He⁺ in a spherical cavity with a Robin wall: Temple and Lehmann bounds

In atomic units, H = −½∇² − 2/r acts in the 3D continuum region r < 1, with ∂ψ/∂r = −2ψ at r = 1. Enclose E, the lowest level with ℓ = 1. Levels are counted within that sector.

Bounds, including intermediate ones, are rounded outwards (lower ones down, upper ones up). Gaps and percentages come from the printed numbers.

If E < ρ ≤ E₂, the second level, then (H − E)(H − ρ) ≥ 0. That gives Temple's E ≥ ⟨H⟩ − variance/(ρ − ⟨H⟩) whenever ⟨H⟩ < ρ. A polynomial with one node whose local energy Hψ/ψ is proved to exceed 15.4 shows that E₂ does too. Rounding down, take ρ = 15.

Put r = x and write the radial function as r f(x). On 0 < x < 1,
  Hf = [−x f″ − 4f′ − 4f]/(2x).
The measure is x⁴ dx, and f needs f′(1) = −3f(1). The first three basis functions are
  f₁ = 4 − 3x,  Hf₁ = −2/x + 6
  f₂ = 5x − 4x²,  Hf₂ = −10/x + 10 + 8x
  f₃ = 6x² − 5x³,  Hf₃ = −30 + 33x + 10x²
i, j | ⟨fᵢ, fⱼ⟩ | ⟨fᵢ, Hfⱼ⟩ | ⟨Hfᵢ, Hfⱼ⟩
1, 1 | 17/35 | 1 | 38/15
1, 2 | 17/42 | 19/21 | 52/15
2, 2 | 22/63 | 1 | 50/7
1, 3 | 29/84 | 23/28 | 424/105
2, 3 | 11/36 | 257/252 | 28/3
3, 3 | 3/11 | 47/42 | 1697/126

Alone, f₁ has ⟨H⟩ = 35/17 ≈ 2.0588 and variance 0.9769. Subtracting 0.9769/12.94 ≈ 0.0755 gives E ≥ 1.9833.
The 2×2 secular equation 51ε² − 904ε + 1600 = 0 has roots 1.9943 and 15.732 (rounded up), so E ≤ 1.9943. Lehmann's vector, which maximizes the Temple bound, is near
  f = 3f₁ − f₂ = 12 − 14x + 4x²,
  Hf = 4/x + 8 − 8x,
with ⟨H⟩ = 720/361 ≈ 1.994460 and variance 0.011050. Subtracting 0.011050/13.006 ≈ 0.000850 gives E ≥ 1.993610.
The 3×3 secular equation 39ε³ − 2285ε² + 29335ε − 49720 = 0 has roots 1.9941, 15.592 and 41.004 (rounded up), so E ≤ 1.9941. Lehmann's vector is near
  f = 18f₁ − 4f₂ − f₃ = 72 − 74x + 10x² + 5x³,
  Hf = 4/x + 98 − 65x − 10x²,
with ⟨H⟩ ≈ 1.994707 and variance 0.008535. Subtracting 0.008535/13.01 ≈ 0.000656 gives E ≥ 1.994051.

More polynomials close the gap, which is given relative to Δ = E₂ − E ≈ 13.5:
functions | Ritz upper | Temple with Ritz's vector | Lehmann lower | gap/Δ | seconds
1 | 2.059 | 1.983 | 1.983 | 0.0056 | 0.001
2 | 1.99429 | 1.99359 | 1.99361 | 5.0e-5 | 0.002
3 | 1.994100 | 1.993998 | 1.994055 | 3.3e-6 | 0.003
4 | 1.9940844976 | 1.9940844878 | 1.9940844895 | 6.0e-10 | 0.005

At ρ = 15, raising the lower bound from 1.994055 to 1.9940844895 closes 66% of the 3-function gap.

The sector's lowest level of H + g/r is concave in g, with slope ⟨1/r⟩. Local-energy bounds put it above 2.14462 at g = 0.1, above 1.84311 at g = −0.1 and below 1.99409 at g = 0. The two chords give 1.5053 ≤ ⟨1/r⟩ ≤ 1.5098.